Ground-state positivity for five Pauli strings on three qubits

Each site has a spin ½ with Pauli matrices X, Y, Z, and a string is a product of these. Without a trial state, bound ⟨O⟩ from below in every ground state, for
  (a) H = Z₁ − X₁Z₂ − Y₁Z₂ − 2Z₁Z₂X₃ + X₁X₂Y₃
    O = X₁Z₂
  (b) H = −Z₁ − X₁Z₂ + 4Y₁Z₂ − 4Z₁Z₂X₃ − 4X₁X₂Y₃
    O = Z₁Z₂X₃
  (c) H = −Z₁ − 3X₁Z₂ + Y₁Z₂ + Z₁Z₂X₃ − 2X₁X₂Y₃
    O = X₁Z₂

Lower bounds are rounded down. Percentages come from the rounded numbers as printed.

(a) No operator A can lower a ground state's energy E₀, so ⟨A†[H, A]⟩ = ⟨A†(H − E₀)A⟩ ≥ 0. Write Re for the Hermitian part. A commutator with H has mean 0 in any eigenstate. Take
  A₁ = Z₂ − iZ₁X₂Y₃
    [H, A₁] = −2Y₁ − 2iX₁Y₂Y₃
    Re(A₁†[H, A₁]) = −4Y₁Z₂ − 4X₁X₂Y₃
  A₂ = Y₂ − 3Z₁Y₂ − 5iZ₁X₂X₃
    [H, A₂] = −20Y₂ − 12iX₂X₃ + 2iX₁X₂ + 2iY₁X₂ + 4iZ₁X₂X₃ + 2iX₁Z₂Y₃
    Re(A₂†[H, A₂]) = −40 + 120Z₁ − 24Z₂X₃ + 2X₁Z₂ + 2Y₁Z₂ + 140Z₁Z₂X₃ − 2X₁X₂Y₃
  A₃ = 3Y₁Z₂ + iZ₁ − 2iX₁X₃
    [H, A₃] = (2 − 6i)X₁Z₂ + 4Y₁X₃ − 6iZ₁ − 10Y₁Z₂ + 4Z₁Z₂X₃ + 12iX₁X₃ + 2Y₁X₂Y₃ − 4X₂Z₃
    Re(A₃†[H, A₃]) = −60 − 26Z₁ + 10Y₁Z₂ + 24Z₂X₃ + 28X₁Z₂ − 4X₁X₃ + 56Z₁Z₂X₃ − 10X₁X₂Y₃
  i[H, Y₁Z₂]/2 = X₁Z₂ + Z₁ − 2X₁X₃, whose mean is 0
  i[H, Z₁]/2 = −Y₁Z₂ + X₁Z₂ + Y₁X₂Y₃, whose mean is 0
  i[H, Y₁X₃]/2 = X₁X₃ + Z₁Z₂X₃ − 2X₁Z₂, whose mean is 0
  i[H, Y₂Y₃]/2 = −X₁X₂Y₃ − Y₁X₂Y₃ − X₁Z₂, whose mean is 0
Let W = 439Re(A₁†[H, A₁]) + 3Re(A₂†[H, A₂]) + 3Re(A₃†[H, A₃]) − 298(i[H, Y₁Z₂]/2) − 1792(i[H, Z₁]/2) − 584(i[H, Y₁X₃]/2) − 1792(i[H, Y₂Y₃]/2), and compare it with O term by term:
operator | coefficient in W | in 960·O
X₁Z₂ | 3·2 + 3·28 − 298 − 1792 − 584·(−2) − 1792·(−1) = 960 | 960
Y₁Z₂ | 439·(−4) + 3·2 + 3·10 − 1792·(−1) = 72 | 0
X₁X₂Y₃ | 439·(−4) + 3·(−2) + 3·(−10) − 1792·(−1) = 0 | 0
Z₁ | 3·120 + 3·(−26) − 298 = −16 | 0
Z₂X₃ | 3·(−24) + 3·24 = 0 | 0
Z₁Z₂X₃ | 3·140 + 3·56 − 584 = 4 | 0
X₁X₃ | 3·(−4) − 298·(−2) − 584 = 0 | 0
Y₁X₂Y₃ | −1792 − 1792·(−1) = 0 | 0
1 | 3·(−40) + 3·(−60) = −300 | 0
So 960·O = W + 300 − 72Y₁Z₂ + 16Z₁ − 4Z₁Z₂X₃. As ⟨W⟩ ≥ 0 and no string's mean exceeds 1 in size, ⟨O⟩ ≥ (300 − 72 − 16 − 4)/960 = 13/60 ≥ 0.2166.

Numerically (uncertified) the mean is 0.267, of which the bound proves 81%.

(b) Take
  A₁ = Y₂ − 3iZ₁X₂X₃
    [H, A₁] = 2iX₁X₂ − 8iY₁X₂ + 8iZ₁X₂X₃ − 24Y₂ − 8iX₁Z₂Y₃
    Re(A₁†[H, A₁]) = −48 + 2X₁Z₂ − 8Y₁Z₂ + 80Z₁Z₂X₃ + 8X₁X₂Y₃
  i[H, Y₁X₃]/2 = −X₁X₃ + Z₁Z₂X₃ − 4X₁Z₂, whose mean is 0
Let W = 2Re(A₁†[H, A₁]) + (i[H, Y₁X₃]/2):
operator | in W | in 161·O
Z₁Z₂X₃ | 2·80 + 1 = 161 | 161
X₁Z₂ | 2·2 − 4 = 0 | 0
Y₁Z₂ | 2·(−8) = −16 | 0
X₁X₂Y₃ | 2·8 = 16 | 0
X₁X₃ | −1 | 0
1 | 2·(−48) = −96 | 0
So 161·O = W + 96 + 16Y₁Z₂ − 16X₁X₂Y₃ + X₁X₃. Thus ⟨O⟩ ≥ (96 − 16 − 16 − 1)/161 = 9/23 ≥ 0.3913.

Numerically the mean is 0.527, of which the bound proves 74%.

(c) Take
  A₁ = 2Y₁ + 2iZ₁Z₂ − 5Z₂ + 6iZ₁X₂Y₃
    [H, A₁] = (−4 + 4i)X₁ − 12iZ₁Z₂ − 36Y₁ − 20iX₁Y₂Y₃ − 4iX₁Z₂X₃ − 8iZ₁X₂Y₃
    Re(A₁†[H, A₁]) = −144 + 8Z₁ + 292Y₁Z₂ + 116X₁Z₂ − 64Y₁X₂Y₃ − 80Z₁Y₂Y₃ − 8Z₁Z₂X₃ + 332X₁X₂Y₃
  A₂ = 3Z₁ − 2iY₁Z₂ − 2iY₁X₂Y₃
    [H, A₂] = (4 + 6i)X₁Z₂ + 4X₁X₂Y₃ + 18iY₁Z₂ − 20Z₁ + 4Y₂Y₃ − 4X₁X₃ + 4X₁Y₂Z₃ + 12iY₁X₂Y₃
    Re(A₂†[H, A₂]) = −120 + 16Z₁ − 26Y₁Z₂ + 8Y₁X₂Y₃ + 94X₁Z₂ + 24Z₁Y₂Y₃ − 16Z₁Z₂X₃ + 76X₁X₂Y₃
  A₃ = Z₁Y₂ + iZ₁X₂X₃
    [H, A₃] = −2Y₂ − 2iX₂X₃
    Re(A₃†[H, A₃]) = −4Z₁ − 4Z₁Z₂X₃
  i[H, Y₁Z₂]/2 = −X₁Z₂ + 3Z₁ + X₁X₃, whose mean is 0
  i[H, Z₁]/2 = −3Y₁Z₂ − X₁Z₂ − 2Y₁X₂Y₃, whose mean is 0
  i[H, Y₁X₃]/2 = −X₁X₃ + 3Z₁Z₂X₃ + X₁Z₂, whose mean is 0
  i[H, Y₂Y₃]/2 = −3X₁X₂Y₃ + Y₁X₂Y₃ + 2X₁Z₂, whose mean is 0
Let W = Re(A₁†[H, A₁]) + 3Re(A₂†[H, A₂]) + 224Re(A₃†[H, A₃]) + 281(i[H, Y₁Z₂]/2) + 73(i[H, Z₁]/2) + 317(i[H, Y₁X₃]/2) + 186(i[H, Y₂Y₃]/2):
operator | in W | in 733·O
X₁Z₂ | 116 + 3·94 + 281·(−1) + 73·(−1) + 317 + 186·2 = 733 | 733
Z₁ | 8 + 3·16 + 224·(−4) + 281·3 = 3 | 0
Y₁Z₂ | 292 + 3·(−26) + 73·(−3) = −5 | 0
Y₁X₂Y₃ | −64 + 3·8 + 73·(−2) + 186 = 0 | 0
Z₁Y₂Y₃ | −80 + 3·24 = −8 | 0
Z₁Z₂X₃ | −8 + 3·(−16) + 224·(−4) + 317·3 = −1 | 0
X₁X₂Y₃ | 332 + 3·76 + 186·(−3) = 2 | 0
X₁X₃ | 281 + 317·(−1) = −36 | 0
1 | −144 + 3·(−120) = −504 | 0
So 733·O = W + 504 − 3Z₁ + 5Y₁Z₂ + 8Z₁Y₂Y₃ + Z₁Z₂X₃ − 2X₁X₂Y₃ + 36X₁X₃. Thus ⟨O⟩ ≥ (504 − 3 − 5 − 8 − 1 − 2 − 36)/733 = 449/733 ≥ 0.6125.

Numerically the mean is 0.640, of which the bound proves 96%.